Onsager's bound for 131 ions in a round harmonic trap

131 classical point ions move in three dimensions: 50 of kind A (charge q = 3, stiffness s = 1), 25 of kind B (charge q = 1, stiffness s = 3), 6 of kind C (charge q = 1, stiffness s = 4) and 50 of kind D (charge q = 3, stiffness s = 8). A pair at distance r has the energy qq′/r, and the trap gives each particle qsρ²/2, where ρ is its distance from the centre. A charge 4 of the same sign is fixed at the centre. Enclose the lowest energy E₀.

Bounds are rounded outwards (lower ones down, upper ones up). Percentage gaps come from the printed bounds.

Onsager's idea is to smear each charge over a ball of radius a. By Newton's theorem that can only lower the repulsions, and it adds the self-energy 3q²/(5a). The result is a charged fluid, whose energy is convex in its density, so it can't lie below the fluid's equilibrium.

The fluid. A layer that encloses the charge y balances at ρ³ = y/s, and adds (3/2)(sy²)^(1/3) per unit charge, whose integral is 0.9(sy⁵)^(1/3). Stiffer kinds lie inside, with empty gaps between them.
kind | y | ρ | energy
D | 4 to 154 | 0.794 to 2.68 | 7946.0
C | 154 to 160 | 3.377 to 3.42 | 415.8
B | 160 to 185 | 3.764 to 3.951 | 1675.6
A | 185 to 335 | 5.698 to 6.945 | 9137.1
The total is 19174.5.

Smearing also raises a particle's trap energy by (3/10)qsa². The two costs are least at a³ = q/s, when the ball has the fluid's density, and then total 0.9q²/a. The table uses the unrounded a.
kind | a | cost each | cost in all
A | 1.4422 | 5.61623 | 280.8
B | 0.6934 | 1.29802 | 32.5
C | 0.63 | 1.42866 | 8.6
D | 0.7211 | 11.23245 | 561.6
Subtracting 883.5 gives E₀ ≥ 18291.0.

The best of 60 numerical descents gives 18291.0 ≤ E₀ ≤ 18353.5. Its particles lie at these ρ:
kind | fluid | crystal | 2a | median distance to the nearest particle of any kind
A | 5.70–6.95 | 50 at 6.27–6.30 | 2.88 | 2.89
B | 3.76–3.95 | 25 at 3.81–3.83 | 1.39 | 1.83
C | 3.38–3.42 | 6 at 3.41–3.43 | 1.26 | 1.56
D | 0.79–2.68 | 10 at 1.18–1.25, 40 at 2.06–2.27 | 1.44 | 1.16

Overlapping balls account for 2.4% of the gap (uncertified, from unrounded values): 162 DD pairs within 1.44, the closest at 1.10. The rest is the smeared crystal's energy above the fluid's. Relative to the correlation energy, 821.0, by which the crystal undercuts the 19174.5 of the fluid, the gap is 7.6%. Other shapes, each at its best size, do no better:
smearing | lower bound | gap
hollow spheres | 18246 | 13%
Gaussian clouds | 18261.0 | 11%
balls of one radius, 0.863 | 18203 | 18%

By the virial theorem the trap holds a third of E₀, so in any ground state its energy is between 6097.0 and 6117.9.